Three strictly correlated electrons in a dome-shaped cloud with an exponential core

In continuous three-dimensional space, three electrons have a density ρ that is the sum of a part ∝ exp(−2r), holding 2, and a part ∝ √(1 − r²/36) for r < 6, holding 1. Pairs at distance d repel with w = 1/d. V is the least mean repulsion of any plan, a joint distribution of the 3 positions with density ρ.

Bounds on V are rounded outwards (lower ones down, upper ones up), and percentages come from the printed numbers. Each ⟨1/r⟩_k is rounded up.

A simple plan puts electron k in the k-th concentric shell of unit charge, in a random direction. By Newton's theorem it sees the inner ones as central charges, so V ≤ Σ(k − 1)⟨1/r⟩_k ≤ 1·0.540 + 2·0.244 ≤ 1.028.

Upper bounds. The mean number N(r) within r is 1, 2 at r = 1.32, 2.81. Cut ρ into 1200 thin shells of equal weight, deal them into 400 equally likely configurations, optimize each one's angles and rotate it at random. Placing electrons at N(r) = t, 1 + t, 2 + t for 0 < t < 1 gives V ≤ 0.825172, the zigzag t, 2 − t, 2 + t gives 0.789357, and annealing the deal gives 0.788693 (1 s).

Lower bounds. Suppose w ≥ g = u(r) + u(r′) + Σ_{l≤L} K_l(r, r′) P_l(cos θ) at all radii and mutual angles θ, where each kernel K_l is positive semidefinite. Summed over all pairs and self-pairs, its term is a sum of squared multipole moments, which average at least those of ρ (zero for l > 0). So V ≥ 2∫ρu + ½∬ρρK₀ − ½Σ∫ρK_l(r, r). A semidefinite program finds g in 18 radial splines, and interval arithmetic checks it everywhere, lowering it slightly where needed. Gaps to the best plan are relative to its repulsion:
L | unknowns | V ≥ | gap | time | g at r = r′ = 1.9
0 | 171 | 0.724415 | 8.1% | 5 s | 0.263
1 | 342 | 0.788405 | 0.037% | 6 s | 0.353 + 0.099 cos θ
2 | 513 | 0.788407 | 0.036% | 6 s | 0.353 + 0.099 cos θ
3 | 684 | 0.788408 | 0.036% | 7 s | 0.353 + 0.098 cos θ
Terms of g under 0.0005 in size are left out.

So 0.788408 ≤ V ≤ 0.788693. What follows is uncertified.

The bound's derivative approximates the Kantorovich potential v = δV/δρ; a trap −v would balance the repulsion. The last three columns are averages over the best plan, for an electron at r and for the count within r:
r | N(r) | ρ | v − v(5.2) | r² × outward force | distance to nearest neighbour | count's variance
0.55 | 0.20 | 0.21 | 0.578 | 0.04 | 2.8 | 0.16
0.95 | 0.60 | 0.097 | 0.524 | 0.14 | 2.6 | 0.24
1.2 | 0.87 | 0.060 | 0.483 | 0.24 | 2.5 | 0.11
1.5 | 1.18 | 0.034 | 0.432 | 0.38 | 2.6 | 0.21
1.9 | 1.51 | 0.016 | 0.364 | 0.60 | 2.8 | 0.25
2.4 | 1.82 | 0.0070 | 0.284 | 0.88 | 2.8 | 0.25
3.1 | 2.11 | 0.0029 | 0.187 | 1.20 | 3.2 | 0.14
4 | 2.40 | 0.0016 | 0.0912 | 1.46 | 4.0 | 0.24
5.2 | 2.80 | 0.00096 | 0 | 1.69 | 5.4 | 0.16

How closely the rounded series for g follow w at r = r′ = 1.9:
θ | w | L = 1 | L = 2 | L = 3
15° | 2.016 | 0.449 | 0.449 | 0.448
30° | 1.017 | 0.439 | 0.439 | 0.438
45° | 0.688 | 0.423 | 0.423 | 0.422
60° | 0.526 | 0.403 | 0.403 | 0.402
75° | 0.432 | 0.379 | 0.379 | 0.378
90° | 0.372 | 0.353 | 0.353 | 0.353
105° | 0.332 | 0.327 | 0.327 | 0.328
120° | 0.304 | 0.304 | 0.304 | 0.304
150° | 0.272 | 0.267 | 0.267 | 0.268
180° | 0.263 | 0.254 | 0.254 | 0.255

Each program's dual is a relaxed pair distribution. In any plan 3 + 2⟨Σ_{i<j} P_l(cos θ)⟩ is a mean square, but these distributions need to keep it nonnegative only for l ≤ L:
l | L = 1 | L = 2 | L = 3 | plan
1 | 0.3 | 0.3 | 0.3 | 0.3
2 | 2.9 | 2.9 | 2.9 | 2.9
3 | 4 | 4 | 4 | 3
4 | 2.7 | 2.7 | 2.7 | 3
5 | 3 | 3 | 3 | 2.8
6 | 2.6 | 2.6 | 2.6 | 2.7

Some of the plan's configurations, as radii and angles from the outermost, with their repulsion before rounding:
3.5 at 0°, 2.6 at 138°, 0.41 at 92°: repulsion 0.803
4.0 at 0°, 2.1 at 126°, 0.66 at 88°: repulsion 0.796
4.5 at 0°, 1.8 at 119°, 0.86 at 89°: repulsion 0.785
5.1 at 0°, 1.5 at 111°, 1.0 at 91°: repulsion 0.757
5.8 at 0°, 1.3 at 101°, 1.2 at 97°: repulsion 0.728